Two-electron density-matrix bounds for H₂SiSe, (10e, 9o)

The model geometry is planar C2v, with these bond lengths in Å: Si–Se 2.08; each Si–H 1.49. Angle: H1–Si–H2 110°. H is the Coulomb Hamiltonian of 10 electrons in the 9 natural orbitals of a ¹A₁ CASSCF/cc-pVDZ solution, with 20 inner orbitals (11 a₁, 1 a₂, 4 b₁, 4 b₂) kept full. This finite model is defined by its integrals in double precision, and its lower bounds say nothing about the continuum.

Orbitals (C2v labels; main atomic weights):
1 (a₁): σ(Si–H); H 1s 45%, Si 3s 39%
2 (b₂): mixed; Se 4p 76%, Si 3p 20%
3 (b₂): σ(Si–H); H 1s 59%, Si 3p 24%
4 (a₁): σ(Si–Se); Se 4p 62%, Si 3p 20%
5 (b₁): π(Si–Se); Se 4p 70%, Si 3p 29%
6 (b₁): π*(Si–Se); Si 3p 63%, Se 4p 29%
7 (a₁): σ*(Si–Se, Si–H); Si 3s 41%, Se 4p 25%
8 (b₂): σ*(Si–H); Si 3p 51%, H 1s 31%, non-valence 10%
9 (a₁): σ*(Si–Se, Si–H); Si 3p 41%, H 1s 27%, non-valence 15%

The determinant Φ with occupations |222220000⟩ lies at −2689.9072 hartree. E is H's lowest singlet eigenvalue, in millihartree (mEh) from there, and −E will be called the correlation energy. How closely does each positivity condition bound E, and what does it forbid?

Energy bounds are rounded outwards (lower ones down, upper ones up). The gaps and percentages that follow come from the printed numbers, and are rounded down where marked ≥.

⟨H⟩ is linear in the one- and two-electron density matrices (the moments), so its minimum under conditions that every state obeys is a lower bound, here certified in interval arithmetic. The minimizing moments are called the optimum. With annihilators a, occupations n = a†a and their total N, ⟨B†B⟩ ≥ 0 for any linear combination B of monomials aa (D), a†a† (Q) or a†a (G). For aaa (T1) or a†aa (T2), the three-electron terms cancel in ⟨B†B + BB†⟩ ≥ 0. The moments are spin-invariant, and obey the sum rules ⟨X(N − 10)⟩ = ⟨XS_z⟩ = 0 for X = 1 or a†a. So the 10 electrons form 15 singlet and 30 triplet pairs, and the 8 holes 10 and 18. The 534 distinct moments fill blocks of these sizes.
operators | A₁ | A₂ | B₁ | B₂
D, Q, spin 0 | 19 | 6 | 8 | 12
D, Q, spin 1 | 10 | 6 | 8 | 12
G, spin 0 | 29 | 12 | 16 | 24
G, spin 1 | 29 | 12 | 16 | 24
T1, spin 1/2 | 72 | 48 | 52 | 68
T1, spin 3/2 | 20 | 24 | 18 | 22
T2, spin 1/2 | 220 | 144 | 158 | 207
T2, spin 3/2 | 92 | 72 | 70 | 90

H couples Φ by V = 86 mEh to a function with occupations |222202000⟩ that lies Δ = 481 above it, so those two alone reach about Δ/2 − √(V² + Δ²/4) = −15. Full CI (1,408 ¹A₁ functions) gives a state Ψ with the leading weights |222220000⟩ 0.931, |222202000⟩ 0.018, |222111100⟩ 0.0095, |212211010⟩ 0.0048, |121220110⟩ 0.0032, |212120110⟩ 0.0029 and occupations 1.986, 1.985, 1.977, 1.966, 1.942, 0.062, 0.037, 0.026, 0.018. Ψ proves E ≤ −74.464 and is numerically exact, so a lower bound's gap to that is its own slack. Among cheaper upper bounds, CISD (73 functions) gives −69.5, CISDT (289 functions) gives −70.8 and CISDTQ (737 functions) gives −74.270.

In the ladder, Pauli caps each spin orbital at one electron. An eigenvalue is the least value of a condition's mean square over B with coefficients of norm 1, and the last column has those below −10⁻⁵ of the next two conditions, at each optimum.
conditions | E ≥ | gap | gap over −E | seconds | eigenvalues
D | −4786 | 4711.536 | 6327% | 0.1 | Q −3.9, G −19
D+Pauli | −3695 | 3620.536 | 4862% | 0.1 | Q −1.0, G −7.6
DQ | −369 | 294.536 | 396% | 0.2 | G −1.2, T1 −0.25
DG | −100.4 | 25.936 | 35% | 0.2 | Q −0.044, T1 −0.039
DQG | −91.47 | 17.006 | 23% | 0.3 | T1 −0.011, T2 −0.018
DQG+T1 | −80.39 | 5.926 | 8.0% | 0.7 | T2 −0.0047
DQG+T2 | −74.888 | 0.424 | 0.57% | 5.1 | –
DQG+T1+T2 | −74.888 | 0.424 | 0.57% | 5.8 | –

D alone lets orbital 1 [σ(Si–H)] hold 4.80 electrons, and Pauli closes 23% of the D gap.

The D+Pauli optimum violates Q, for example on orbital 1 [σ(Si–H)]. For B = a†₁↑a†₁↓, B†B = (1−n₁↑)(1−n₁↓) = 1 − n₁↑ − n₁↓ + n₁↑n₁↓ has the mean 0.003 in Ψ, but −0.962 in that optimum. In all, Q closes 92% of the D+Pauli gap. Imposing this inequality alone gives E ≥ −3466, or 6.9% of the gain from Q.

The DQ optimum violates G, for example on orbitals 2 [mixed], 5 [π(Si–Se)], 6 [π*(Si–Se)] and 8 [σ*(Si–H)]. Take B₁ = a†₆↑a₅↑, B₂ = a†₅↓a₆↓ and B₃ = a†₂↑a₈↑.
rounded mean of | Ψ | DQ
B₁†B₁ = n₅↑(1−n₆↑) = n₅↑ − n₅↑n₆↑ | 0.968 | 0.827
B₂†B₂ = (1−n₅↓)n₆↓ = n₆↓ − n₅↓n₆↓ | 0.028 | 0.111
B₃†B₃ = (1−n₂↑)n₈↑ = n₈↑ − n₂↑n₈↑ | 0.006 | 0.103
B₁†B₂ = a†₅↑a₆↑a†₅↓a₆↓ = a†₅↑a†₅↓a₆↓a₆↑ | −0.133 | −0.328
B₁†B₃ = a†₅↑a₆↑a†₂↑a₈↑ = −a†₂↑a†₅↑a₈↑a₆↑ | 0.027 | 0.272
B₂†B₃ = a†₆↓a₅↓a†₂↑a₈↑ = −a†₂↑a†₆↓a₈↑a₅↓ | −0.008 | −0.002
For B = B₁ + 2B₂ − 2B₃, the last column gives ⟨B†B⟩ = 0.827 + 4×0.111 + 4×0.103 − 4×0.328 − 4×0.272 + 8×0.002 = −0.701, against 0.528 in Ψ. In all, G closes 94% of the DQ gap. Imposing this 3×3 block alone gives E ≥ −365, or 1.4% of the gain from G. All of G on these 4 orbitals gives E ≥ −341, or 10% of that gain.

The DG optimum violates Q, for example on orbitals 2 [mixed], 5 [π(Si–Se)] and 6 [π*(Si–Se)]. Take B₁ = a†₆↑a†₆↓, B₂ = a†₅↑a†₅↓ and B₃ = a†₂↑a†₂↓.
rounded mean of | Ψ | DG
B₁†B₁ = (1−n₆↑)(1−n₆↓) = 1 − n₆↑ − n₆↓ + n₆↑n₆↓ | 0.960 | 0.954
B₂†B₂ = (1−n₅↑)(1−n₅↓) = 1 − n₅↑ − n₅↓ + n₅↑n₅↓ | 0.019 | 0.018
B₃†B₃ = (1−n₂↑)(1−n₂↓) = 1 − n₂↑ − n₂↓ + n₂↑n₂↓ | 0.002 | 0.004
B₁†B₂ = a₆↓a₆↑a†₅↑a†₅↓ = a†₅↑a†₅↓a₆↓a₆↑ | −0.133 | −0.146
B₁†B₃ = a₆↓a₆↑a†₂↑a†₂↓ = a†₂↑a†₂↓a₆↓a₆↑ | −0.011 | −0.028
B₂†B₃ = a₅↓a₅↑a†₂↑a†₂↓ = a†₂↑a†₂↓a₅↓a₅↑ | 0.002 | −0.010
For B = B₁ + 4B₂ + 3B₃, the last column gives ⟨B†B⟩ = 0.954 + 16×0.018 + 9×0.004 − 8×0.146 − 6×0.028 − 24×0.010 = −0.298, against 0.200 in Ψ. In all, Q closes 34% of the DG gap. Imposing this 3×3 block alone gives E ≥ −100.1, or 3.4% of the gain from Q. All of Q on these 3 orbitals gives E ≥ −100.1, or 3.4% of that gain.

The DQG optimum violates T1, for example on orbitals 2 [mixed], 3 [σ(Si–H)] and 8 [σ*(Si–H)]. For B = a₈↑a₃↑a₂↑ (braces are anticommutators), {B†, B} = n₂↑n₃↑n₈↑ + (1−n₂↑)(1−n₃↑)(1−n₈↑) = 1 − n₂↑ − n₃↑ − n₈↑ + n₂↑n₃↑ + n₂↑n₈↑ + n₃↑n₈↑ has the mean 0.0030 in Ψ, but −0.0015 in that optimum. In all, T1 closes 65% of the DQG gap. Imposing this inequality alone gives E ≥ −91.45, or 0.2% of the gain from T1. All of T1 on these 3 orbitals gives E ≥ −91.45, or 0.2% of that gain.

The DQG optimum violates T2, for example on orbitals 2 [mixed], 7 [σ*(Si–Se, Si–H)] and 8 [σ*(Si–H)]. Take B₁ = a†₈↓a₇↑a₂↑ and B₂ = a†₇↓a₈↑a₂↑.
rounded mean of | Ψ | DQG
{B₁†, B₁} = n₂↑n₇↑(1−n₈↓) + (1−n₂↑)(1−n₇↑)n₈↓ = n₈↓ + n₂↑n₇↑ − n₂↑n₈↓ − n₇↑n₈↓ | 0.0156 | 0.0157
{B₂†, B₂} = n₂↑(1−n₇↓)n₈↑ + (1−n₂↑)n₇↓(1−n₈↑) | 0.0052 | 0.0007
{B₁†, B₂} = −[n₂↑ + (1−n₂↑)]a†₇↑a†₇↓a₈↓a₈↑ = −a†₇↑a†₇↓a₈↓a₈↑ | −0.0044 | −0.0065
In the last column the cross term's size exceeds the Cauchy–Schwarz limit √(0.0157×0.0007) = 0.0033. For B = B₁ + 2B₂, ⟨B†B + BB†⟩ = 0.0157 + 4×0.0007 − 4×0.0065 = −0.0075, against 0.0188 in Ψ. In all, T2 closes 98% of the DQG gap. Imposing this 2×2 block alone gives E ≥ −91.42, or 0.3% of the gain from T2. All of T2 on these 3 orbitals gives E ≥ −91.41, or 0.4% of that gain.

The DQG+T1 optimum violates T2, for example on orbitals 5 [π(Si–Se)], 6 [π*(Si–Se)], 7 [σ*(Si–Se, Si–H)], 8 [σ*(Si–H)] and 9 [σ*(Si–Se, Si–H)]. Take B₁ = a†₇↓a₇↑a₆↑, B₂ = a†₈↓a₈↑a₆↑, B₃ = a†₉↓a₉↑a₆↑ and B₄ = a†₅↓a₆↑a₅↑.
rounded mean of | Ψ | DQG+T1
{B₁†, B₁} = n₆↑n₇↑(1−n₇↓) + (1−n₆↑)(1−n₇↑)n₇↓ = n₇↓ + n₆↑n₇↑ − n₆↑n₇↓ − n₇↑n₇↓ | 0.00970 | 0.00808
{B₂†, B₂} = n₆↑n₈↑(1−n₈↓) + (1−n₆↑)(1−n₈↑)n₈↓ | 0.00785 | 0.00503
{B₃†, B₃} = n₆↑n₉↑(1−n₉↓) + (1−n₆↑)(1−n₉↑)n₉↓ | 0.00571 | 0.00495
{B₄†, B₄} = n₅↑(1−n₅↓)n₆↑ + (1−n₅↑)n₅↓(1−n₆↑) | 0.00173 | 0.00186
{B₁†, B₂} = [n₆↑ + (1−n₆↑)]a†₇↑a†₈↓a₈↑a₇↓ = a†₇↑a†₈↓a₈↑a₇↓ | −0.00210 | −0.00141
{B₁†, B₃} = [n₆↑ + (1−n₆↑)]a†₇↑a†₉↓a₉↑a₇↓ = a†₇↑a†₉↓a₉↑a₇↓ | −0.00283 | −0.00252
{B₁†, B₄} = −[n₆↑ + (1−n₆↑)]a†₅↓a†₇↑a₇↓a₅↑ = −a†₅↓a†₇↑a₇↓a₅↑ | −0.00127 | −0.00178
{B₂†, B₃} = [n₆↑ + (1−n₆↑)]a†₈↑a†₉↓a₉↑a₈↓ = a†₈↑a†₉↓a₉↑a₈↓ | −0.00120 | −0.00135
{B₂†, B₄} = −[n₆↑ + (1−n₆↑)]a†₅↓a†₈↑a₈↓a₅↑ = −a†₅↓a†₈↑a₈↓a₅↑ | −0.00060 | −0.00193
{B₃†, B₄} = −[n₆↑ + (1−n₆↑)]a†₅↓a†₉↑a₉↓a₅↑ = −a†₅↓a†₉↑a₉↓a₅↑ | −0.00026 | −0.00037
For B = B₁ + B₂ + B₃ + 2B₄, the last column gives ⟨B†B + BB†⟩ = 0.00808 + 0.00503 + 0.00495 + 4×0.00186 − 2×0.00141 − 2×0.00252 − 4×0.00178 − 2×0.00135 − 4×0.00193 − 4×0.00037 = −0.00138, against 0.00940 in Ψ. In all, T2 closes 93% of the DQG+T1 gap. Imposing this 4×4 block alone gains next to nothing. All of T2 on these 5 orbitals gains next to nothing.

The optima's moments, here and above, are uncertified. In this selection, n with no arrow counts both spins, and S is an orbital's spin.
rounded mean of | Ψ | DQG+T1+T2 | DQG+T1 | DQG | DQ
n₁ | 1.986 | 1.986 | 1.983 | 1.976 | 1.864
n₂ | 1.985 | 1.985 | 1.980 | 1.978 | 1.744
n₃ | 1.977 | 1.977 | 1.971 | 1.968 | 1.832
n₄ | 1.966 | 1.965 | 1.963 | 1.961 | 1.784
n₅ | 1.942 | 1.942 | 1.938 | 1.932 | 1.778
n₆ | 0.062 | 0.062 | 0.075 | 0.083 | 0.345
n₇ | 0.037 | 0.038 | 0.042 | 0.043 | 0.281
n₈ | 0.026 | 0.027 | 0.028 | 0.034 | 0.239
n₉ | 0.018 | 0.018 | 0.019 | 0.026 | 0.135
a†₆↑a†₆↓a₅↓a₅↑ | −0.133 | −0.133 | −0.139 | −0.140 | −0.328
a†₇↑a†₇↓a₄↓a₄↑ | −0.053 | −0.054 | −0.053 | −0.059 | −0.180
a†₇↑a†₇↓a₃↓a₃↑ | −0.045 | −0.045 | −0.052 | −0.056 | −0.035
S₅·S₆ | −0.012 | −0.011 | −0.012 | −0.011 | −0.004
S₄·S₇ | −0.009 | −0.009 | −0.009 | −0.008 | −0.008

So −74.888 ≤ E ≤ −74.464. CISD provably holds at least 69.5/91.47 ≥ 75.9% of the correlation energy by DQG, and 69.5/74.888 ≥ 92.8% by DQG+T1+T2.